Lower bounds from spin-reflection positivity for 1-phenylhexatriene in the Pariser–Parr–Pople model

The molecule is C₁₂H₁₂, with the SMILES C=CC=CC=Cc1ccccc1. Its 12 carbons, numbered in that order, have one π orbital each, and the 12 bonds are 1–2–…–12 and 7–12. The Hamiltonian is H = −Σ tᵢⱼhᵢⱼ + U Σ nᵢ↑nᵢ↓ + Σ Vᵢⱼ(nᵢ − 1)(nⱼ − 1), where hᵢⱼ = Σσ (c†ᵢσ cⱼσ + h.c.) hops along a bond. The hopping tᵢⱼ is 2.6 eV on 1–2, 3–4 and 5–6, 2.2 eV on 2–3, 4–5 and 6–7, and 2.4 eV on the other bonds, with U = 11.13 eV. The geometry is idealized as flat, with bonds of 1.4 Å, regular rings, radial bonds from the rings and 120° angles in the chains; 1–2–3–4, 2–3–4–5, 3–4–5–6, 4–5–6–7 and 5–6–7–12 are trans. The last sum has each pair of atoms once. At r Å apart, Vᵢⱼ is the Mataga–Nishimoto form U/(1 + Ur/14.4) rounded to 0.01 eV, which at the shortest distances gives 5.35 eV at 1.40 Å, 3.87 eV at 2.425 Å and 3.52 eV at 2.80 Å.

E(M) is the lowest energy of this finite lattice model with 12 π electrons and Sᶻ = M, that is, with total spin at least M. We certify these energies and the spin gap.

Bounds are rounded outwards (lower ones down, upper ones up), unless marked ≈. Differences and percentages come from the printed numbers, and errors marked < are rounded up.

Atoms 1, 3, 5, 7, 9 and 11 form one sublattice, against six in the other, and we start from half the difference, M = 0. Exchange particles and holes for the down spins, with a sign on one sublattice. A state becomes a 924×924 matrix W, indexed by the occupations a of six up electrons and b of six down holes. H acts as L(W) = TW + WT + D∘W, where T is the spinless hopping, ∘ multiplies entries, and D(a, b) = ½Σᵢⱼ Vᵢⱼ(aᵢ − bᵢ)(aⱼ − bⱼ) with Vᵢᵢ = 11.13 eV. Moving one electron from atom 1 to 2 costs D = 11.13 − 5.35 = 5.78 eV. The matrix V has no eigenvalue below 4.57 eV, so the cross term −a·Vb is minus a Gram matrix.

Replacing a Hermitian W by |W| can't raise that term and changes no other, so some lowest state has W₀ ⪰ 0 (Lieb). If W ≻ 0 and L(W) ⪰ eW, then E(0) tr(W₀W) = tr(W₀L(W)) ≥ e tr(W₀W). This matrix form of Barta's bound needs only 924×924 factorizations for 853,776 amplitudes. The Hückel levels are ±5.133, ±4.314, ±3.402, ±2.413, ±2.400 and ±1.114 eV. W = 1 has L(W) = 2T, so the lowest six give e ≈ 2×(−18.776) = −37.552 eV. The best determinant found gives −19.97233 eV and a converged Lanczos vector −22.93296 eV. Errors below are measured from the latter, as shares of the correlation energy between the two, 2.96063 eV.

The matrix exp(−βT) is a projected spin-density-wave state, and multiplying its entries by exp(−gD), a Jastrow factor, keeps it positive (β and g are in 1/eV). With tr W² = 1 and δ = 10⁻⁷ added to the diagonal, the largest e and the Rayleigh quotient bracket E(0) (a dash is below −100):

β | g = 0 | g = 0.02 | g = 0.05 | g = 0.07 | g = 0.1
0.15 | [−27.2, −15.9] | [−27.9, −14.9] | [−29.0, −13.4] | [−29.6, −12.3] | [−30.6, −10.8]
0.3 | [−73, −20.4] | [−30.4, −20.3] | [−25.1, −19.6] | [−25.8, −18.8] | [−26.9, −17.4]
0.4 | [–, −20.9] | [−66, −21.3] | [−24.4, −21.3] | [−24.5, −20.9] | [−25.6, −19.8]
0.7 | [–, −20.2] | [–, −21.3] | [−47, −22.42] | [−29.9, −22.64] | [−27.8, −22.33]
1.5 | [–, −19.4] | [–, −20.7] | [−90, −22.09] | [−72, −22.54] | [−55, −22.57]
3 | [–, −19.3] | [–, −20.6] | [–, −22.03] | [–, −22.48] | [–, −22.53]

The best lower bound here, at β = 0.4 and g = 0.05, errs by 50%, and the best upper bound, at β = 0.7 and g = 0.07, by 9.9%. Lanczos vectors grown from W = 1 needn't be positive, so δ is tuned for their lower bounds.

steps | least eigenvalue of W | δ | E(0) ≥ | error | E(0) ≤ | error
4 | −0.04 | 0.1 | −29.65 | 227% | −17.706 | 177%
8 | −0.02 | 0.1 | −26.49 | 120% | −22.274 | 22%
12 | −0.005 | 0.1 | −29.41 | 219% | −22.900 | 1.1%
16 | −0.002 | 0.03 | −29.58 | 225% | −22.9313 | 0.056%
24 | −9×10⁻⁶ | 10⁻⁴ | −23.93 | 34% | −22.93296 | <0.0004%

After 84 Lanczos steps, W's eigenvalues begin 0.847, 0.266, 0.216, 0.193 and 0.168, and 50 of the 924 are below 10⁻⁷. With δ = 10⁻⁹ it proves −22.93299 ≤ E(0) ≤ −22.93296 eV, in 9.3 s. Other sectors go the same way.

M | size of W | free electrons | E(M) ≥ | E(M) ≤ | E(M) − E(M − 1)
0 | 924 | −37.552 | −22.9330 | −22.9329 | –
1 | 792 | −35.324 | −21.2457 | −21.2456 | [1.6872, 1.6874]
2 | 495 | −30.524 | −18.3820 | −18.3819 | [2.8636, 2.8638]
3 | 220 | −25.698 | −14.9362 | −14.9361 | [3.4457, 3.4459]
4 | 66 | −18.894 | −10.7355 | −10.7354 | [4.2006, 4.2008]
5 | 12 | −10.266 | −5.8228 | −5.8227 | [4.9126, 4.9128]
6 | 1 | 0.000 | 0.0000 | 0.0000 | [5.8227, 5.8228]

So the ground state is a singlet, and the lowest state of higher spin is 1.6872 to 1.6874 eV above it, against 2.228 eV for free electrons.